Raising a lower bound one operator at a time: two C–H σ bonds and two empty orbitals of [CH₂=CH···H···AlH₂]⁺ with H1 1.08 Å from C2 and 2.84 Å from Al, with one electron removed

The reacting complex [CH₂=CH···H···AlH₂]⁺, with H1 1.08 Å from C2 and 2.84 Å from Al, in a straight line. It lies in the xy plane. We keep 4 electrons in 6 localized RHF/6-31G* orbitals, and freeze the other 26. Filled in the mean field: 1 = σ(C2–H4), 2 = σ(H1–C2). Empty: 3 = σ*(H1–C2), 4 = pz(Al), 5 = p(Al), 6 = σ*(C2–H4).

Let a_p and b_p remove an up and a down electron from orbital p, and E_pq = a_p†a_q + b_p†b_q. Then H = Σ h_pq E_pq + ½ Σ (pq|rs) (E_pq E_rs − δ_qr E_ps) is defined by these rounded integrals, with h_pq = h_qp and (pq|rs) = (qp|rs) = (rs|pq). Any others are set to zero. That can drop small repulsion integrals, apart from their mean field, which we add to h. With that and the rounding, this H is only a model of the active space. Energies are in millihartree.
h11 = −2296, h22 = −2304, h33 = −1435, h44 = −740, h55 = −855, h66 = −1378, h12 = −144, h13 = 55, h15 = 15, h16 = −180, h23 = 165, h25 = −123, h26 = −50, h35 = 119, h36 = 60, h56 = −12
(11|11) = 702, (11|22) = 393, (11|33) = 431, (11|44) = 120, (11|55) = 142, (11|66) = 648, (22|22) = 681, (22|33) = 645, (22|44) = 160, (22|55) = 209, (22|66) = 397, (33|33) = 662, (33|44) = 157, (33|55) = 204, (33|66) = 435, (44|44) = 312, (44|55) = 282, (44|66) = 119, (55|55) = 327, (55|66) = 140, (66|66) = 651
(12|12) = 14, (13|13) = 23, (16|16) = 156, (23|23) = 157, (25|25) = 12, (26|26) = 18, (36|36) = 24, (45|45) = 20
(11|12) = 17, (11|15) = −15, (11|16) = 8, (11|23) = −95, (11|25) = 30, (11|26) = 32, (11|35) = −16, (22|12) = 19, (22|13) = −33, (22|16) = 92, (22|23) = 11, (22|25) = 63, (33|12) = 14, (33|13) = −24, (33|16) = 108, (33|25) = 57, (44|23) = 19, (44|25) = −13, (55|13) = −8, (55|16) = 12, (55|23) = 32, (55|25) = −15, (66|12) = 11, (66|15) = −14, (66|16) = −12, (66|23) = −100, (66|25) = 31, (66|26) = 24, (66|35) = −16
(12|13) = −15, (12|16) = 13, (12|23) = −12, (12|26) = 13, (12|36) = −13, (13|26) = −12, (13|36) = 19, (16|23) = −40, (16|25) = 10, (16|36) = 10, (23|35) = 19, (23|36) = −11, (26|36) = −17

Here we take one electron away, and keep the same orbitals and geometry.

E₀ is the lowest energy of this finite-basis H for N↑ = 2 up and N↓ = 1 down electrons. Write u_p = a_p†a_p and d_p = b_p†b_p for the occupations. ⟨H⟩ is linear in the moments, the expectation values of normal-ordered products, which make up the reduced density matrices (RDMs). As H is real, we can take the state to be real, so that a product and its adjoint have the same moment. Minimizing ⟨H⟩ over all values of the moments that meet a chosen set of necessary conditions is a semidefinite program, and gives a lower bound (the variational 2-RDM method, or bootstrap).

The N-representability conditions that we impose are:
- Sum rules: ⟨(N↑ − 2)X⟩ = ⟨(N↓ − 1)X⟩ = 0, where X is 1, a_p†a_q or b_p†b_q.
- Box bounds: a product of occupations has a moment between 0 and 1, and any other moment is within ±0.5.
- ⟨A†A⟩ ≥ 0 for each single operator A that is a product of one or two creators or annihilators.
- The square O†O has ⟨O†O⟩ ≥ 0 for every real combination O of the operators in a chosen basis, so that their moment matrix ⟨A†B⟩ is positive semidefinite. It has a block for each way of changing N↑ and N↓: a†a (with b†b and 1), a†b, b†a, aa, ba, bb, a†a†, a†b†, b†b†, a, b, a† and b†. Complete blocks give the P (pair), Q (hole pair) and G (particle–hole) conditions.

This H is small enough to diagonalize, so we do that first. To make a trial state, we take the main kets of the exact lowest state, and optimize and round their amplitudes. This trial state, which we don't normalize, gives an upper bound. In its kets, pq creates the singlet pair a_p†b_q† + a_q†b_p†, pp creates a_p†b_p†, and a lone p creates a_p†.
ψ = 500|22 1⟩ − 434|11 2⟩ − 38|33 1⟩ − 37|23 1⟩ + 31|66 2⟩ − 27|11 5⟩ − 25|16 2⟩ + 24|25 1⟩ + 13|26 1⟩ − 10|22 5⟩ − 9|11 3⟩ + 9|22 3⟩ + 8|13 2⟩ + 7|11 6⟩ + 7|23 6⟩ − 6|16 3⟩ − 6|22 6⟩ − 4|12 5⟩ + 4|33 2⟩ − 4|36 2⟩ + 3|36 1⟩ − 3|66 1⟩ − 2|25 6⟩ + 2|66 5⟩ + |23 5⟩
Its energy is U ≈ −5577.620, and its correlation energy, counted from the determinant of its most occupied natural orbitals, is 20. The orbitals hold 1.42, 1.55, 0.02, 0.00, 0.00 and 0.01 electrons. By the gap we mean U minus the lower bound, and by a gain or loss a rise or fall of the lower bound. We also solve with complete blocks beforehand, and use that bound and E₀ to judge our progress and decide when to stop.

We start from 173 operators, and add 5 by a quick search that, after each solve, takes the candidate with the highest estimated gain per operator. That gives this basis:
Complete blocks: a, b, a†, b†
Block a†a: all but a1†a4, a2†a4, a3†a4, a3†a5, a4†a1, a4†a2, a4†a3, a4†a6, a5†a1, a5†a2, a5†a6, a6†a4, a6†a5, b1†b4, b1†b5, b2†b4, b3†b4, b4†b1, b4†b2, b4†b3, b4†b6, b5†b1, b5†b2, b5†b3, b5†b6, b6†b4 and b6†b5
Block a†b: all but a1†b4, a1†b5, a2†b4, a2†b5, a3†b4, a3†b5, a4†b1, a4†b2, a4†b3, a4†b6, a5†b1, a5†b2, a5†b3, a5†b6, a6†b4 and a6†b5
Block b†a: all but b1†a4, b1†a5, b2†a4, b2†a5, b3†a4, b3†a5, b4†a1, b4†a2, b4†a3, b4†a6, b5†a1, b5†a2, b5†a3, b5†a6, b6†a4 and b6†a5
Block aa: a2a1, a3a1, a6a1, a3a2, a6a2, a6a3, a5a4
Block ba: all but b4a1, b5a1, b4a2, b5a2, b4a3, b5a3, b1a4, b2a4, b3a4, b6a4, b1a5, b2a5, b3a5, b6a5, b4a6 and b5a6
Block bb: b2b1, b3b1, b6b1, b3b2, b6b2, b6b3, b5b4
Block a†a†: a1†a2†, a1†a3†, a1†a6†, a2†a3†, a2†a6†, a3†a6†, a4†a5†
Block a†b†: all but a1†b4†, a1†b5†, a2†b4†, a2†b5†, a3†b4†, a3†b5†, a4†b1†, a4†b2†, a4†b3†, a4†b6†, a5†b1†, a5†b2†, a5†b3†, a5†b6†, a6†b4† and a6†b5†
Block b†b†: b1†b2†, b1†b3†, b1†b6†, b2†b3†, b2†b6†, b3†b6†, b4†b5†
The bound is then −5622.7.

At each step we look for single operators or small groups that would rule out the current minimizer, and shortlist them, mainly by cheap estimates that use ψ. We try each candidate by solving again, and keep the one that raises the bound most per operator. Those that we show or work through are picked afterwards: the winner, and a sample that favours large gains and violations. Choices are made before rounding, and ties or very near ties are broken arbitrarily. Gains, losses and computed bounds follow from the rounded gaps, so a very small gain or loss shows as zero. Moments, matrix entries, weights and other diagnostics are each rounded from unrounded values, so they can disagree in the last digits, or show as zero when small. Numbers are computed in floating point unless they are called proved. Proved bounds are rounded outwards, and the windows between them come from the printed numbers, as do percentages. By the minimizer we mean the optimal moments, taken near their analytic centre if they aren't unique.

The dual solution is a certificate: it writes ⟨H⟩ as the bound plus nonnegative terms, such as weighted squares. A term's slack is its value in ψ, so the slacks add up to the gap and show where the bound, or ψ, falls short. In a tight certificate, an operator's square can therefore have a large weight only if the operator nearly annihilates ψ. A certificate's split into squares isn't unique, so squares that we quote in different places can come from different splits.

Step 1. The gap is 45.1. We try 25 candidates, and show 8.
Terms with most slack, taking at most one from each block: 30(0.5 − ⟨u1b1†b5⟩) has 14; 28(0.5 − ⟨u6b1†b5⟩) has 14; 28(0.5 − ⟨d6b1†b5⟩) has 14.
(a) The minimizer has ⟨d4b1†b5⟩ = −0.50 (0.00 in ψ; coefficient 0 in ⟨H⟩), ⟨d4⟩ = 0, ⟨d5⟩ = 0.00 and ⟨d1d5⟩ = 0. For O = b1†b5 + d4,
⟨O†O⟩ = [⟨d5⟩ − ⟨d1d5⟩] + ⟨d4⟩ + 2⟨d4b1†b5⟩ = 0.00 + 0.00 − 1.00 = −1.00, against less than 0.01 in ψ.
Adding b1†b5 would constrain ⟨u1b1†b5⟩, ⟨u6b1†b5⟩ and ⟨d6b1†b5⟩, whose box-bound terms have slack 14.3 + 14.0 + 14.0 = 42.3. It gains 42.6.
(b) The minimizer has ⟨u6b1†b5⟩ = 0.5 (0.00 in ψ; coefficient −28 in ⟨H⟩, counting every term with this moment), ⟨u6⟩ = 0.01, ⟨d1⟩ = 0.42 and ⟨u6d4⟩ = 0. For O = d4 + b5†b1 − 0.9 u6,
⟨O†O⟩ = ⟨d4⟩ + [⟨d1⟩ − ⟨d1d5⟩] + 0.81⟨u6⟩ + 2⟨d4b1†b5⟩ − 1.8⟨u6d4⟩ − 1.8⟨u6b1†b5⟩ = 0.00 + 0.42 + 0.01 − 1.00 + 0.00 − 0.90 = −1.47, against 0.43 in ψ.
Adding b5†b1 would constrain ⟨u1b1†b5⟩, ⟨u6b1†b5⟩ and ⟨d6b1†b5⟩, whose box-bound terms have slack 14.3 + 14.0 + 14.0 = 42.3. It gains 41.9.
Gains from other candidates: b6†b5 → 14.0; a1†b5 → 14.8; b5†a1 → 10.4; b5†a6 → 13.9; b5a6 → 14.4; a1†b5† → 14.3.
We keep b1†b5, which moves an electron from p(Al) to σ(C2–H4). Since b1†b5 takes an electron from the nearly empty p(Al), it nearly annihilates ψ, and its square averages to only 0.0013 there. The new certificate has b1†b5 in the square of a2†a5 + 0.71 b1†b5 + 0.3 b3†b5 − 0.2 u1 + …, with weight 106, and its cross terms with b1†b5 supply all of the coefficient −30 of ⟨u1b1†b5⟩ in ⟨H⟩.

In tables, O combines the new operators, and perhaps some already in the basis, so that its square has a negative average at the minimizer.

Step 2. The gap is 2.523. We try 25 candidates, and show 6.
Terms with most slack: the square of u2 + 0.95 a2†a5 + 0.85 a2†a3 − 1.21 + … with weight 138 has 0.9.
The off-diagonal moments that lower the minimizer's energy most, relative to ψ, are ⟨a2†a5⟩ = 0.064 (0.057 in ψ; coefficient −246 in ⟨H⟩), ⟨a3†b3†b2a5⟩ = −0.030 (−0.002 in ψ; coefficient 38 in ⟨H⟩), ⟨a2†a3⟩ = −0.0297 (−0.0277 in ψ; coefficient 330 in ⟨H⟩) and ⟨u2b2†b5⟩ = 0.022 (0.027 in ψ; coefficient 126 in ⟨H⟩).
The minimizer has ⟨d1b5†b6⟩ = 0.0010 (0.0000 in ψ; coefficient 0 in ⟨H⟩), ⟨d1d5⟩ = 0 and ⟨d1d6⟩ = 0. For O = b5b1 − b6b1,
⟨O†O⟩ = ⟨d1d5⟩ + ⟨d1d6⟩ − 2⟨d1b5†b6⟩ = 0.0000 + 0.0000 − 0.0020 = −0.0020, against 0 in ψ.
Adding b5b1 gains 0.180.
Other candidates:
add | O | ⟨O†O⟩ | in ψ | gain
a3†a5 | a1†a6 + a3†a5 | −0.061 | 0.0093 | 0.938
a5†a2 | b2†b5 − 0.9 u5 + 0.06 a5†a2 − 0.05 b2†b1 + 0.03 a6†a1 | −0.0020 | 0.0010 | 0.870
b4†b6 | b4†b5 − 0.7 b4†b6 | −0.0037 | 0.0010 | 0.016
b3†a5 | b2†a3 − b3†a5 | −0.052 | 0.0030 | 0.489
a5a1 | a5a1 − a6a3 | −0.066 | 0.0052 | 0.545
We keep a3†a5, which moves an electron from p(Al) to σ*(H1–C2). To see why a3†a5 and a3†a2 go together, note that a3†a5|25 1⟩ = a3†a2|22 1⟩. These kets have amplitudes 24 and 500 in ψ, so they cancel in a3†a5 − 0.048 a3†a2. Its square averages to 0.00041 in ψ, against 0.0036 for a3†a5 alone. The new certificate has a3†a5 in the square of a3†a5 + 0.35 a2†a3 + 0.32 u2 + 0.32 u3 + …, with weight 251.

Step 3. The gap is 1.585. We try 27 candidates, and show 7.
Terms with most slack: the square of a2†a5 + 0.99 b2†b5 + 0.53 u3 − 1.12 + … with weight 162 has 0.49.
Off the diagonal, the energy is lowered most by ⟨a2†a5⟩ = 0.062 (0.057 in ψ; coefficient −246 in ⟨H⟩), ⟨d2a2†a5⟩ = 0.027 (0.031 in ψ; coefficient 126 in ⟨H⟩) and ⟨a1†b2†b5a6⟩ = −0.024 (−0.002 in ψ; coefficient 20 in ⟨H⟩).
The minimizer has ⟨d1b5†b6⟩ = 0.0009 (0.0000 in ψ; coefficient 0 in ⟨H⟩), ⟨d1d5⟩ = 0 and ⟨d1d6⟩ = 0. For O = b5b1 − b6b1,
⟨O†O⟩ = ⟨d1d5⟩ + ⟨d1d6⟩ − 2⟨d1b5†b6⟩ = 0.00000 + 0.00000 − 0.00180 = −0.00180, against 0 in ψ.
Adding b5b1 gains 0.123.
Other candidates:
add | O | ⟨O†O⟩ | in ψ | gain
a5†a2 | a1†a6 − u5 − 0.5 d1 − 0.46 b2†b1 + 0.4 u2 + 0.12 a5†a2 | −0.0031 | 0.0040 | 0.717
a1†b5 | a1†b5 + 0.7 a6†b1 − 0.6 a6†b2 | −0.031 | 0.0022 | 0.312
a5a2 | a5a2 − 0.4 a6a2 − 0.03 a2a1 | −0.0013 | 0.00059 | 0.242
b5a6 | b5a6 − 0.7 b1a1 + 0.6 b2a1 | −0.031 | 0.0023 | 0.358
b6b4 | b5b4 + b6b4 | −0.0050 | 0 | 0.019
a1†a5†, a2†a5†, a5†a6† | a1†a6† + 0.3 a1†a2† − 0.3 a1†a3† + 0.2 a1†a5† − 0.1 a2†a5† − 0.03 a5†a6† | −0.00050 | 0.00058 | 0.058
We keep a5†a2, which moves an electron from σ(H1–C2) to p(Al).

Step 4. The gap is 0.868. We try 29 candidates, and show 12.
(a) The minimizer has ⟨a2†b3†b5a3⟩ = −0.0062 (0.000 in ψ; coefficient 38 in ⟨H⟩), ⟨u2d1⟩ = 0.42, ⟨u2d3⟩ = 0.005, ⟨u3d5⟩ = 0, ⟨u2b1†b3⟩ = −0.044 and ⟨a2†b1†b5a3⟩ = −0.002. For O = b3a2 + b5a3 + 0.1 b1a2,
⟨O†O⟩ = ⟨u2d3⟩ + ⟨u3d5⟩ + 0.01⟨u2d1⟩ + 2⟨a2†b3†b5a3⟩ + 0.2⟨u2b1†b3⟩ + 0.2⟨a2†b1†b5a3⟩ = 0.0050 + 0.0000 + 0.0042 − 0.0124 − 0.0088 − 0.0004 = −0.0124, against 0.0005 in ψ.
Adding b5a3 gains 0.191.
(b) The minimizer has ⟨a1†b2†b5a6⟩ = −0.022 (−0.002 in ψ; coefficient 20 in ⟨H⟩) and ⟨d5a1†a6⟩ = 0.0005 (−0.0001 in ψ; coefficient 24 in ⟨H⟩). For A = d5, B = a1†a6, C = b5†b2 and D = b6†b2,
⟨A†A⟩ = ⟨d5⟩ = 0.00213
⟨A†B⟩ = ⟨d5a1†a6⟩ = 0.00049, ⟨B†B⟩ = ⟨u6⟩ − ⟨u1u6⟩ = 0.0045
⟨A†C⟩ = ⟨b2†b5⟩ = 0.0289, ⟨B†C⟩ = ⟨a1†b2†b5a6⟩ = −0.0219, ⟨C†C⟩ = ⟨d2⟩ − ⟨d2d5⟩ = 0.562
⟨A†D⟩ = ⟨d5b2†b6⟩ = 0, ⟨B†D⟩ = ⟨a1†b2†b6a6⟩ = −0.0355, ⟨C†D⟩ = −⟨d2b5†b6⟩ = 0.000, ⟨D†D⟩ = ⟨d2⟩ − ⟨d2d6⟩ = 0.56
So O = A − 0.8B − 0.1C − 0.05D has ⟨O†O⟩ = −0.00088, against 0.0026 in ψ.
Adding b5†b2 gains 0.381.
Gains from other candidates: b4†b6 → 0.009; b5†b1 and b5†b2 → 0.404; b6†b4 → 0.012; a1†b5 → 0.260; a5a2 → 0.106; a6a4 → 0.017; b5a6 → 0.265; b5b1 → 0.109; b6b4 → 0.012; a5†b2† and a6†b5† → 0.000.
We keep b5†b2, which moves an electron from σ(H1–C2) to p(Al).

Step 5. The gap is 0.487. We try 28 candidates, and show 7.
Slack in each block or other part of the certificate, leaving out any that rounds to zero: box bounds 0.001, single operators 0.002, a†a 0.362, a†b 0.034, b†a 0.015, aa 0.025, ba 0.023, a†b† 0.006, a 0.015, b 0.004.
Terms with most slack: the square of b3†b5 + 0.64 b1†b3 + 0.58 b2†b3 − 0.49 u2 + … with weight 205 has 0.08; the square of a6a1 + 0.25 a3a2 + 0.23 a3a1 − 0.09 a6a3 + … with weight 306 has 0.025.
(a) The minimizer has ⟨b1†b3†b5b2⟩ = −0.00048 (0.0000 in ψ; coefficient 0 in ⟨H⟩), ⟨d1d3⟩ = 0 and ⟨d2d5⟩ = 0. For O = b3b1 + b5b2,
⟨O†O⟩ = ⟨d1d3⟩ + ⟨d2d5⟩ + 2⟨b1†b3†b5b2⟩ = 0.00000 + 0.00000 − 0.00096 = −0.00096, against 0 in ψ.
Adding b5b2 gains 0.056.
(b) The minimizer has ⟨a2†b3†b5a6⟩ = −0.0090 (0.000 in ψ; coefficient 0 in ⟨H⟩), ⟨u2d3⟩ = 0.005 and ⟨u6d5⟩ = 0. For O = b5a6 + 0.8 b3a2,
⟨O†O⟩ = ⟨u6d5⟩ + 0.64⟨u2d3⟩ + 1.6⟨a2†b3†b5a6⟩ = 0.0000 + 0.0032 − 0.0144 = −0.0112, against 0.0031 in ψ.
Adding b5a6 gains 0.137.
Gains from other candidates: b5†b3 → 0.093; a2†b5 → 0.121; a6a4 → 0.011; b5a3 → 0.117; b5b3 → 0.034.
We keep b5a6, which takes a pair from p(Al) and σ*(C2–H4). Since b5a6 takes an electron from the nearly empty p(Al), it nearly annihilates ψ, and its square averages to about 0 there. The new certificate has b5a6 in the square of b5a6 − 0.08 b3a6 + 0.01 b2a1 + …, with weight 566, and its cross terms with b5a6 supply 12 of the coefficient 20 of ⟨a1†b2†b5a6⟩ in ⟨H⟩.

Step 6. The gap is 0.350. We try 28 candidates, and show 12.
Slack by part: a†a 0.255, a†b 0.024, b†a 0.005, aa 0.017, ba 0.029, a†b† 0.003, a 0.014, b 0.003.
Terms with most slack: the square of u2 + 0.67 b2†b3 − 0.63 d6 − 0.59 u1 + … with weight 150 has 0.06; the square of a6a1 + 0.35 a3a2 + 0.21 a3a1 + 0.04 a6a3 + … with weight 267 has 0.017; the square of a5 − 0.18 a6 − 0.06 a2 − 0.03 a3 + … with weight 75 has 0.014.
(a) The minimizer has ⟨u2a5†a6⟩ = 0.00059 (−0.0001 in ψ; coefficient 0 in ⟨H⟩), ⟨u2a1†a5⟩ = −0.0179 (−0.0151 in ψ; coefficient 0 in ⟨H⟩), ⟨u1u2⟩ = 0.98, ⟨u2u5⟩ = 0.00023, ⟨u2u6⟩ = 0.0038 and ⟨u2a1†a6⟩ = 0.014. For O = a5a2 − 0.2 a6a2 − 0.02 a2a1,
⟨O†O⟩ = ⟨u2u5⟩ + 0.04⟨u2u6⟩ + 0.0004⟨u1u2⟩ − 0.4⟨u2a5†a6⟩ + 0.04⟨u2a1†a5⟩ − 0.008⟨u2a1†a6⟩ = 0.00023 + 0.00015 + 0.00039 − 0.00024 − 0.00072 − 0.00011 = −0.00030, against 0.00012 in ψ.
Adding a5a2 gains 0.083.
(b) The minimizer has ⟨u4a5†a6⟩ = −0.0010 (0.0000 in ψ; coefficient 0 in ⟨H⟩). For A = u4, B = a6†a5 and C = a6†a2,
⟨A†A⟩ = ⟨u4⟩ = 0
⟨A†B⟩ = ⟨u4a5†a6⟩ = −0.0010, ⟨B†B⟩ = ⟨u5⟩ − ⟨u5u6⟩ = 0.0034
⟨A†C⟩ = ⟨u4a2†a6⟩ = 0, ⟨B†C⟩ = ⟨a2†a5⟩ − ⟨u6a2†a5⟩ = 0.056, ⟨C†C⟩ = ⟨u2⟩ − ⟨u2u6⟩ = 0.99
So O = A + 0.9B − 0.05C has ⟨O†O⟩ = −0.0016, against 0.00025 in ψ.
Adding a6†a5 gains 0.063.
(c) The minimizer has ⟨u1b5†b6⟩ = 0.0010 (0.0020 in ψ; coefficient 0 in ⟨H⟩) and ⟨b5†b6⟩ = 0.0026 (0.0022 in ψ; coefficient −24 in ⟨H⟩). For A = a1†b5 and B = a1†b6,
⟨A†A⟩ = ⟨d5⟩ − ⟨u1d5⟩ = 0
⟨A†B⟩ = ⟨b5†b6⟩ − ⟨u1b5†b6⟩ = 0.0016, ⟨B†B⟩ = ⟨d6⟩ − ⟨u1d6⟩ = 0.0023
So O = A − 0.5B has ⟨O†O⟩ = −0.0010, against 0.00042 in ψ.
Adding a1†b5 gains 0.010.
Gains from other candidates: a5†a1 → 0.080; b6†b4 → 0.006; b6†b5 → 0.016; a5a1 → 0.053; b5a1 → 0.009; b2a5 → 0.069; b5b2 → 0.021; b6b5 → 0.005; a1†a5†, a2†a5† and a5†a6† → 0.005.
We keep a5a2, which takes a pair from σ(H1–C2) and p(Al). Note that a5a2|22 5⟩ = −a2a1|22 1⟩. These kets have amplitudes −10 and 500 in ψ, so they cancel in a5a2 − 0.02 a2a1. Its square averages to 0.000051 in ψ, against 0.00026 for a5a2 alone. The new certificate has a5a2 in the square of a5a2 + 0.2 a3a2 − 0.1 a6a1 − 0.016 a2a1 + …, with weight 497.

With 6 operators added, the bound is −5577.887 and the gap is 0.267. We stop here, because little is left to gain in this way.

Gains from completing one block: a†a → 0.105; a†b → 0.137; b†a → 0.021; aa → 0.030; ba → 0.144; bb → 0.029; a†a† → 0.000; a†b† → 0.001; b†b† → 0.000.
Completing every block, which gives all of P, Q and G, would leave a gap of 0.066. Adding the T1 and T2 conditions as well, ⟨O†O + OO†⟩ ≥ 0 for every cubic O, would leave 0.049.

To see which of the first 5 choices still matter, we take each out of the final basis in turn:
operators | gain when added | loss if removed now
b1†b5 | 42.6 | 28.50
a3†a5 | 0.938 | 0.602
a5†a2 | 0.717 | 0.513
b5†b2 | 0.381 | 0.228
b5a6 | 0.137 | 0.130

The sum-of-squares certificate for the conditions that we chose, rounded to rational numbers and verified in exact arithmetic, proves E₀ ≥ −5577.887. These are some of its main squares:
weight | operator | slack
1043 | d6 + 0.88 d1 + 0.83 d2 − 1.48 + … | 0.011
911 | b6a6 + 0.14 b1a1 − 0.12 b6a1 − 0.12 b1a6 + … | 0.004
752 | u2 + 0.8 u3 + 0.8 u6 − 1.7 + … | 0.016
450 | b2†b3 + 0.63 b1†b3 + 0.48 b3†b5 + 0.28 d5 + … | 0.037
272 | d3 − 0.79 u1 + 0.74 d2 + 0.59 d5 + … | 0.020
244 | b2†b6 + 0.8 b1†b6 − 0.54 d5 − 0.47 a2†a3 + … | 0.021
Note that b6a6|66 2⟩ = b1a1|11 2⟩. These kets have amplitudes 31 and −434 in ψ, so they cancel in b6a6 + 0.071 b1a1. Its square averages to 0.000022 in ψ, against 0.0022 for b6a6 alone.

With the trial state, we have proved −5577.887 ≤ E₀ ≤ −5577.620, a window of 0.267, or 1.3% of ψ's correlation energy. Our earlier diagonalization gave E₀ ≈ −5577.669, so the lower bound is off by 0.218 and the upper by 0.049.